Band bottom of a hexagonal array of antidots with space group P6₃/mmc

A particle in the infinite continuum has H = −∇²/(4π²) + V. The cell is spanned by two unit vectors 120° apart and a perpendicular one of length 0.8. With centres in fractional coordinates, V = 5 in balls of radius 0.22 centred at (1/3, 2/3, 3/4) and (2/3, 1/3, 1/4); and V = 0 elsewhere. Bound its least energy E₀.

Bounds are rounded outwards (lower ones down, upper ones up), and each term in a sum's upper bound is rounded up. Percentage widths come from the printed numbers.

The balls fill f = 2×(4π/3)×0.22³/(0.8×√3/2) ≈ 0.1287556 of the cell. So ⟨V⟩ ≈ 0.64378, its variance is σ² ≈ 2.80444, and 0 ≤ E₀ ≤ 0.644. Wave vectors are listed in the reciprocal basis, so exp(2πi G·r) is periodic for integers G = (h, j, l), and |G|² = (4/3)[h² + hj + j² + 1.171875l²]. The ground state is periodic, and every wave but the constant has kinetic energy t = |G|² ≥ 4/3. Temple's bound is ⟨V⟩ − σ²/(4/3 − ⟨V⟩) ≥ −3.43, no better than min V. Capping all those t at 4/3 lowers H to 4/3 + V minus 4/3 times the projector on the constant. So E is a lower bound if 4/3 + V − E is positive, with harmonic mean at least 4/3. At E = 0.138 that mean is 1/(0.1287556/(4/3 + 4.862) + 0.8712444/(4/3 − 0.138)) ≈ 1.3339.

The Fourier coefficients are V(G) = V f F S, where F = 3(sin x − x cos x)/x³ at x = 2π|G| × radius, and S is the mean of exp(−2πi G·r) over the centres. Let w sum |V(G)|² over a set of equivalent G, so that by Parseval the w total σ². Among the first shells, it vanishes for (0, 0, 1) and (1, 1, 1). Off the constant, H ≥ t, so by the Schur complement any E below 4/3 with Σ w/(t − E) ≤ ⟨V⟩ − E is a lower bound. Try E = −0.183, with F and w calculated from unrounded values:

G | count | t | x | F | S | w | w/(t + 0.183) ≤
(1, 0, 0) | 6 | 4/3 | 1.60 | 0.767 | −0.5 | 0.3661 | 0.2415
(1, 0, 1) | 12 | 139/48 | 2.35 | 0.545 | 0.866 | 1.110 | 0.3606
(1, 1, 0) | 6 | 4 | 2.76 | 0.417 | 1 | 0.4329 | 0.1035
(2, 0, 0) | 6 | 16/3 | 3.19 | 0.289 | −0.5 | 0.0520 | 0.0095
(0, 0, 2) | 2 | 6.25 | 3.46 | 0.216 | −1 | 0.0388 | 0.0061
(2, 0, 1) | 12 | 331/48 | 3.63 | 0.172 | −0.866 | 0.110 | 0.0156

The remaining 0.695, or 25% of σ², has t ≥ 91/12 and adds at most 0.0895. The total, 0.8263, is under ⟨V⟩ − E ≥ 0.8267, so E₀ ≥ −0.183, which is worse than 0.138, and even than min V.

Now keep all waves below t = Λ, and write [g] for a function's matrix in them. Schur's bound subtracts ([V²] − [V]²)/(Λ − E) from [V]. Capping the kinetic energy at Λ replaces [V] by [1/(Λ + V − E)]⁻¹ − Λ + E, since a positive g is at least [1/g]⁻¹. Either way, E is a lower bound if t plus that matrix has no eigenvalue below E.

waves | Λ | Ritz (upper) | Schur | capped | width/(⟨V⟩ − E₀) | time
1 | 4/3 | 0.65 | −0.73 | 0.13 | 141% | 4 ms
21 | 4 | 0.302 | 0.180 | 0.237 | 18% | 6 ms
47 | 6.90 | 0.284 | 0.236 | 0.253 | 8.4% | 9 ms
149 | 14.1 | 0.281 | 0.261 | 0.265 | 4.3% | 30 ms
393 | 26.9 | 0.2762 | 0.2702 | 0.2708 | 1.5% | 0.2 s
977 | 148/3 | 0.2752 | 0.2728 | 0.2729 | 0.62% | 2.1 s

So 0.2729 ≤ E₀ ≤ 0.2752. The table's percentages take ⟨V⟩ − E₀ as 0.36858. From 149 waves on, the width falls about as Λ^−1.5. The Ritz state has kinetic energy 0.16, and 2.4% of its weight in the balls, which fill 13%.

Second-order perturbation theory has Σw/t ≈ 0.2746 + 0.3833 + 0.1082 + 0.0098 + 0.0062 + 0.0160, plus at most 0.0917. Its energy, in [−0.247, −0.154], is provably too low.

At other strengths:

V scaled by | ⟨V⟩ | capped, one wave | E₀ from 393 waves
−1 | −0.644 | −3.888 | [−2.318, −2.286]
0.25 | 0.161 | 0.085 | [0.1206, 0.1214]
1 | 0.644 | 0.138 | [0.2708, 0.2762]
4 | 2.575 | 0.162 | [0.398, 0.424]